A ferromagnet with one antiferromagnetic bond on a graph of seven sites and eleven bonds

For spins ½, Dᵢⱼ = 1/4 − Sᵢ·Sⱼ projects a pair on its singlet. Up to which K is the polarized state, of energy 0, a ground state?
  (a) H = D₁₂ + 3D₁₃ + D₂₄ + D₂₅ + 3D₃₆ + 3D₃₇ + 3D₄₆ + 4D₅₆ + 4D₅₇ + 3D₆₇ − K·D₄₇
  (b) H = 3D₁₂ + D₁₃ + 4D₂₄ + 4D₂₅ + 3D₃₆ + 3D₃₇ + 3D₄₆ + 3D₄₇ + 3D₅₆ + 3D₅₇ − K·D₆₇
  (c) H = D₁₂ + D₁₃ + D₂₄ + D₂₅ + D₃₆ + D₃₇ + D₄₆ + D₄₇ + D₅₇ + D₆₇ − K·D₅₆
  (d) H = 3D₁₂ + 4D₁₃ + 2D₂₄ + 2D₃₆ + 2D₃₇ + 4D₄₆ + 4D₄₇ + 4D₅₆ + 4D₅₇ + 4D₆₇ − K·D₂₅

Bounds are rounded outwards (lower ones down, upper ones up).

(a) By the octopus inequality of Caputo, Liggett and Richthammer, a star of positive couplings obeys Σᵢ JᵢDₖᵢ ≥ Σ JᵢJⱼDᵢⱼ/ΣJ, summed over the pairs of its ends, just as a star of conductances equals a mesh. Remove sites 1, 2, 3, 5 and 6 in turn:
  D₁₂ + 3D₁₃ ≥ (3/4)D₂₃
  (3/4)D₂₃ + D₂₄ + D₂₅ ≥ (3/11)D₃₄ + (3/11)D₃₅ + (4/11)D₄₅
  (3/11)D₃₄ + (3/11)D₃₅ + 3D₃₆ + 3D₃₇ ≥ (1/88)D₄₅ + (1/8)D₄₆ + (1/8)D₄₇ + (1/8)D₅₆ + (1/8)D₅₇ + (11/8)D₆₇, making (3/8)D₄₅, (25/8)D₄₆, (33/8)D₅₆, (33/8)D₅₇ and (35/8)D₆₇
  (3/8)D₄₅ + (33/8)D₅₆ + (33/8)D₅₇ ≥ (33/184)D₄₆ + (33/184)D₄₇ + (363/184)D₆₇, making (76/23)D₄₆, (7/23)D₄₇ and (146/23)D₆₇
  (76/23)D₄₆ + (146/23)D₆₇ ≥ (5548/2553)D₄₇, making (275/111)D₄₇
So H ≥ (275/111 − K)D₄₇, whatever the number of flipped spins.

One flipped spin with amplitudes cᵢ has 2⟨ψ|Dᵢⱼ|ψ⟩ = (cᵢ − cⱼ)². Take the network's voltages, in reverse order: c₄ = 111, c₇ = 0,
  c₆ = (38c₄ + 73c₇)/111 = 38
  c₅ = (11c₆ + 11c₇ + c₄)/23 = 23
  c₃ = (11c₆ + 11c₇ + c₄ + c₅)/24 = 23
  c₂ = (4c₄ + 4c₅ + 3c₃)/11 = 55
  c₁ = (c₂ + 3c₃)/4 = 31
Then 2⟨ψ|H|ψ⟩ = 24² + 3·8² + 56² + 32² + 3·15² + 3·23² + 3·73² + 4·15² + 4·23² + 3·38² − 111²K = 30525 − 12321K. The threshold is exactly K = 275/111 ≈ 2.4775.

Subtracting the mean of c leaves this unchanged, and makes the squared norm 18809 − 281²/7 = 52702/7. At K = 3, then, the ground-state energy is at least 275/111 − 3 = −58/111 ≥ −0.5226 and at most (30525 − 36963)/(2·(52702/7)) ≤ −0.4275. Numerically (uncertified) it is −0.436.

(b) Remove sites 1, 2, 3, 4 and 5 in turn:
  3D₁₂ + D₁₃ ≥ (3/4)D₂₃
  (3/4)D₂₃ + 4D₂₄ + 4D₂₅ ≥ (12/35)D₃₄ + (12/35)D₃₅ + (64/35)D₄₅
  (12/35)D₃₄ + (12/35)D₃₅ + 3D₃₆ + 3D₃₇ ≥ (8/455)D₄₅ + (2/13)D₄₆ + (2/13)D₄₇ + (2/13)D₅₆ + (2/13)D₅₇ + (35/26)D₆₇, making (24/13)D₄₅, (41/13)D₄₆, (41/13)D₄₇, (41/13)D₅₆ and (41/13)D₅₇
  (24/13)D₄₅ + (41/13)D₄₆ + (41/13)D₄₇ ≥ (492/689)D₅₆ + (492/689)D₅₇ + (1681/1378)D₆₇, making (205/53)D₅₆, (205/53)D₅₇ and (136/53)D₆₇
  (205/53)D₅₆ + (205/53)D₅₇ ≥ (205/106)D₆₇, making (9/2)D₆₇
So H ≥ (9/2 − K)D₆₇.

The voltages are c₆ = 2, c₇ = 0,
  c₅ = (c₆ + c₇)/2 = 1
  c₄ = (41c₆ + 41c₇ + 24c₅)/106 = 1
  c₃ = (35c₆ + 35c₇ + 4c₄ + 4c₅)/78 = 1
  c₂ = (16c₄ + 16c₅ + 3c₃)/35 = 1
  c₁ = (3c₂ + c₃)/4 = 1
Then 2⟨ψ|H|ψ⟩ = 3·1² + 3·1² + 3·1² + 3·1² + 3·1² + 3·1² − 2²K = 18 − 4K. The threshold is exactly K = 9/2 = 4.5.

The squared norm becomes 9 − 7²/7 = 2. At K = 5, then, the ground-state energy is at least 9/2 − 5 = −1/2 = −0.5 and at most (18 − 20)/(2·2) = −1/2 = −0.5. Numerically it is −0.500.

(c) Remove sites 1, 2, 3, 4 and 7 in turn:
  D₁₂ + D₁₃ ≥ (1/2)D₂₃
  (1/2)D₂₃ + D₂₄ + D₂₅ ≥ (1/5)D₃₄ + (1/5)D₃₅ + (2/5)D₄₅
  (1/5)D₃₄ + (1/5)D₃₅ + D₃₆ + D₃₇ ≥ (1/60)D₄₅ + (1/12)D₄₆ + (1/12)D₄₇ + (1/12)D₅₆ + (1/12)D₅₇ + (5/12)D₆₇, making (5/12)D₄₅, (13/12)D₄₆, (13/12)D₄₇, (13/12)D₅₇ and (17/12)D₆₇
  (5/12)D₄₅ + (13/12)D₄₆ + (13/12)D₄₇ ≥ (65/372)D₅₆ + (65/372)D₅₇ + (169/372)D₆₇, making (8/31)D₅₆, (39/31)D₅₇ and (58/31)D₆₇
  (39/31)D₅₇ + (58/31)D₆₇ ≥ (2262/3007)D₅₆, making (98/97)D₅₆
So H ≥ (98/97 − K)D₅₆.

The voltages are c₅ = 97, c₆ = 0,
  c₇ = (39c₅ + 58c₆)/97 = 39
  c₄ = (13c₆ + 13c₇ + 5c₅)/31 = 32
  c₃ = (5c₆ + 5c₇ + c₄ + c₅)/12 = 27
  c₂ = (2c₄ + 2c₅ + c₃)/5 = 57
  c₁ = (c₂ + c₃)/2 = 42
Then 2⟨ψ|H|ψ⟩ = 15² + 15² + 25² + 40² + 27² + 12² + 32² + 7² + 58² + 39² − 97²K = 9506 − 9409K. The threshold is exactly K = 98/97 ≈ 1.0103.

The squared norm becomes 17696 − 294²/7 = 5348. At K = 2, then, the ground-state energy is at least 98/97 − 2 = −96/97 ≥ −0.9897 and at most (9506 − 18818)/(2·5348) = −1164/1337 ≤ −0.8706. Numerically it is −0.909.

(d) Remove sites 1, 3, 4, 6 and 7 in turn:
  3D₁₂ + 4D₁₃ ≥ (12/7)D₂₃
  (12/7)D₂₃ + 2D₃₆ + 2D₃₇ ≥ (3/5)D₂₆ + (3/5)D₂₇ + (7/10)D₆₇, making (47/10)D₆₇
  2D₂₄ + 4D₄₆ + 4D₄₇ ≥ (4/5)D₂₆ + (4/5)D₂₇ + (8/5)D₆₇, making (7/5)D₂₆, (7/5)D₂₇ and (63/10)D₆₇
  (7/5)D₂₆ + 4D₅₆ + (63/10)D₆₇ ≥ (56/117)D₂₅ + (49/65)D₂₇ + (28/13)D₅₇, making (28/13)D₂₇ and (80/13)D₅₇
  (28/13)D₂₇ + (80/13)D₅₇ ≥ (560/351)D₂₅, making (56/27)D₂₅
So H ≥ (56/27 − K)D₂₅.

The voltages are c₂ = 27, c₅ = 0,
  c₇ = (20c₅ + 7c₂)/27 = 7
  c₆ = (40c₅ + 63c₇ + 14c₂)/117 = 7
  c₄ = (c₂ + 2c₆ + 2c₇)/5 = 11
  c₃ = (7c₆ + 7c₇ + 6c₂)/20 = 13
  c₁ = (3c₂ + 4c₃)/7 = 19
Then 2⟨ψ|H|ψ⟩ = 3·8² + 4·6² + 2·16² + 2·6² + 2·6² + 4·4² + 4·4² + 4·7² + 4·7² − 27²K = 1512 − 729K. The threshold is exactly K = 56/27 ≈ 2.0741.

The squared norm becomes 1478 − 84²/7 = 470. At K = 3, then, the ground-state energy is at least 56/27 − 3 = −25/27 ≥ −0.9260 and at most (1512 − 2187)/(2·470) = −135/188 ≤ −0.7180. Numerically it is −0.749.